Frustrating spins 1/2 on a 10-site fragment of the face-centred cubic lattice

All 10 sites have spin s = 1/2. H = Σ J Sᵢ·Sⱼ over 20 bonds:
J = 1 on 1–5, 1–6, 2–3, 2–6, 4–5, 4–6, 5–7, 5–9, 6–7, 6–8, 6–9, 8–10
J = x on 1–2, 1–4, 1–7, 2–7, 4–8, 4–9, 7–9, 8–9
As x rises from 0, bound the first point x* at which the ground state's total spin changes.

Bounds are rounded outwards (lower ones down, upper ones up), and the intercepts and slopes of the states' lines are rounded up. Percentages come from the printed bounds.

Write H = A + xB. For x ≤ 0, Lieb–Mattis applies to the sublattices {1,2,4,7,8,9} and {3,5,6,10}, of spins 6×1/2 = 3 and 4×1/2 = 2, so S = 1. Let E be the lowest energy with S = 1, and F that of the other 5 sectors. Certified diagonalization (<0.1 s) gives, at x = 0:
S | multiplets | energy ≥ | slope ⟨B⟩ ≤
0 | 42 | −3.698 | −0.756
1 | 90 | −4.677 | 1.467
2 | 75 | −3.910 | 1.716
3 | 35 | −3.012 | 1.942
4 | 9 | −0.675 | 1.997
The one sector left out has energy ≥ 2.999.

Split B into solvable pieces, with S(…) summing spins:
  0.5 S(1,2,7)² ≥ 0.5×(1/2)×(3/2) = 0.375; likewise S(4,8,9)²
  S₁·S₄ ≥ −(1/2)×(1/2 + 1) = −0.75; likewise S₇·S₉
Subtract the squares' s(s+1) terms, 3×0.75 = 2.25. So B ≥ 2×0.375 − 2×0.75 − 2.25 = −3. By Weyl, F ≥ −3.91 − 3x while E's state at x = 0 gives E ≤ −4.676 + 1.467x, so x* ≥ 0.766/4.467 ≥ 0.171.

E and F are concave, so they lie above their chords and below their states' lines ⟨A⟩ + x⟨B⟩. The spin holds while one of E's lines is under F's chords, and has changed once one of F's lines is under E's chords. A coarse scan first finds the spin changed at x = 0.5, so start there.
x = 0.5: E ≥ −4.111 with line −4.442 + 0.665x, and F ≥ −4.122 (S = 0) with line −3.646 − 0.949x.
  −4.442 + 0.665x minus F's chord is −0.532 at 0 and 0.0125 at 0.5, so x* ≥ 0.5×0.532/0.5445 ≥ 0.4885.
  −3.646 − 0.949x minus E's chord is 1.031 at 0 and −0.0095 at 0.5, so x* ≤ 0.5×1.031/1.0405 ≤ 0.4955.
x = 0.49: E ≥ −4.1169 with line −4.4541 + 0.6883x, and F ≥ −4.1119 (S = 0) with line −3.6488 − 0.9449x.
  [0, 0.49] is safe: at worst, at 0.49, −4.116 < −4.112.
  −4.4541 + 0.6883x minus F's chord is −0.004933 at 0.49 and 0.01205 at 0.5, so x* ≥ 0.49 + 0.01×0.004933/0.016983 ≥ 0.4929.
  −3.6488 − 0.9449x minus E's chord is 0.005099 at 0.49 and −0.01025 at 0.5, so x* ≤ 0.49 + 0.01×0.005099/0.015349 ≤ 0.4934.

So 0.4929 ≤ x* ≤ 0.4934. The width is 0.10% of the lower end, and Weyl's bound reached 35% of that end. To first order in x, S = 0 would cross at (−3.698 + 4.677)/(1.467 + 0.756) ≈ 0.440. Classical spins start to cant near 0.333. Further diagonalization finds a ground state with S = 0 at x = 0.495, 0.5, 1 and 1.5; S = 1 at x = 2, 3, 5 and 10.